Replacing the long-range repulsion in a 12-dot piece of the triangular lattice by a short-range lower bound

The dots, with one orbital each, lie on a triangular grid:

   1   2
 3   4   5   6
   7   8   9  10
        11  12

The 23 nearest-neighbour bonds are 1–2, 3–4–5–6, 7–8–9–10, 11–12, 1–3, 1–4, 2–4, 2–5, 3–7, 4–7, 4–8, 5–8, 5–9, 6–9, 6–10, 8–11, 9–11, 9–12 and 10–12. The Hamiltonian is H = −t Σ hᵢⱼ + U Σ nᵢ↑nᵢ↓ + Σ Vᵢⱼnᵢnⱼ, where hᵢⱼ = Σσ (c†ᵢσ cⱼσ + h.c.) hops along a bond. Here t = 1 and U = 8, so energies are in units of t. The last sum has each pair of dots once. At r spacings apart, Vᵢⱼ is 4/r rounded to 0.01.

E₀ is the lowest energy of this finite extended Hubbard model with four electrons. How much of the repulsion can a short-range model keep, while staying below it as an operator?

Bounds are rounded outwards (lower ones down, upper ones up), and the uniform repulsion W is rounded down. Errors come from the printed numbers.

Up to one-body terms the repulsion is ½Σᵢⱼ Vᵢⱼnᵢnⱼ, with Vᵢᵢ = U. Its rows for inequivalent dots are:
dot 1: 8.00, 4.00, 4.00, 4.00, 2.31, 1.51, 2.31, 2.00, 1.51, 1.15, 1.33, 1.11
dot 2: 4.00, 8.00, 2.31, 4.00, 4.00, 2.31, 2.00, 2.31, 2.00, 1.51, 1.51, 1.33
dot 4: 4.00, 4.00, 4.00, 8.00, 4.00, 2.00, 4.00, 4.00, 2.31, 1.51, 2.00, 1.51
dot 5: 2.31, 4.00, 2.00, 4.00, 8.00, 4.00, 2.31, 4.00, 4.00, 2.31, 2.31, 2.00

Put xᵢ = nᵢ − ρᵢ, with ρ = (0.44, 0.29, 0.44, 0.37, 0.17, 0.29, 0.29, 0.17, 0.37, 0.44, 0.29, 0.44) rounded from the symmetry-averaged density of H's numerical ground state, so that Σxᵢ = 0; all eigenvalues below are on such neutral vectors. If V − W is positive semidefinite on them, dropping ½x·(V − W)x can only lower the energy. This is Onsager's argument, and it leaves the repulsion W and a one-body potential. The simpler model's ground state, tried in the full H, also gives an upper bound. A uniform on-site W can be as large as V's least eigenvalue, 2.356, whose charge pattern is (0.22, −0.28, −0.22, 0.00, 0.49, −0.28, 0.28, −0.49, 0.00, 0.22, 0.28, −0.22). With W = 2.35, the dropped term's mean in H's numerical ground state is spread over V's eigenvectors as follows.

eigenvalue v | ⟨x²⟩ along it | ½(v − 2.35)⟨x²⟩
2.356 | 0.2642 | 0.001
2.606 | 0.2900 | 0.037
2.948 | 0.3924 | 0.117
3.070 | 0.3340 | 0.120
3.607 | 0.3149 | 0.198
3.731 | 0.2965 | 0.205
4.319 | 0.3009 | 0.296
6.212 | 0.2268 | 0.438
7.455 | 0.1946 | 0.497
8.877 | 0.1739 | 0.568
14.221 | 0.0460 | 0.273

A small semidefinite program then chooses, for each of two ranges, a W that is positive semidefinite on neutral vectors and makes that mean nearly least, and V − W ⪰ 0 is checked exactly after rounding. The table has one entry of each symmetry class where some W isn't 0.

dot or pair | V | W on-site | W up to one bond
1 | 8.00 | 2.76 | 5.43
2 | 8.00 | 2.98 | 4.98
4 | 8.00 | 3.11 | 4.88
5 | 8.00 | 0.97 | 4.77
1–2 | 4.00 | 0 | 1.68
1–3 | 4.00 | 0 | 1.61
1–4 | 4.00 | 0 | 1.45
2–4 | 4.00 | 0 | 1.31
2–5 | 4.00 | 0 | 1.36
4–5 | 4.00 | 0 | 1.30
5–8 | 4.00 | 0 | 1.68

Each interacting model's energy is certified by Cholesky factorization in every spin sector, in about 2.1 s. The best determinant found, which breaks spin symmetry with |n↑ − n↓| up to 0.13, gives 1.987, which is 0.829 above the last row's upper bound. Errors are measured from that bound, as shares of this correlation energy.

W | largest eigenvalue of V − W | dropped term's mean in H's state | Σ⟨nᵢ↑nᵢ↓⟩ in the simpler model | E₀ ≥ | E₀ ≤ | lower bound's error
none (Hartree) | 14.22 | 6.080 | 0.34 | −5.650 | 2.290 | 821%
uniform on-site | 11.87 | 2.750 | 0.21 | −1.895 | 1.556 | 368%
on-site | 11.34 | 2.237 | 0.20 | −1.461 | 1.701 | 316%
up to one bond | 4.69 | 0.619 | 0.14 | 0.516 | 1.181 | 77%
all of V | 0.00 | 0.000 | 0.14 | 1.157 | 1.158 | –

Cutting V off in the fluctuations x, while keeping the one-body potential, isn't safe. Taking U alone or U and the bonds' Vᵢⱼ as W leaves least eigenvalues of −5.64 and −5.96 in V − W, and gives energies of about 6.135 and 1.375, both above E₀.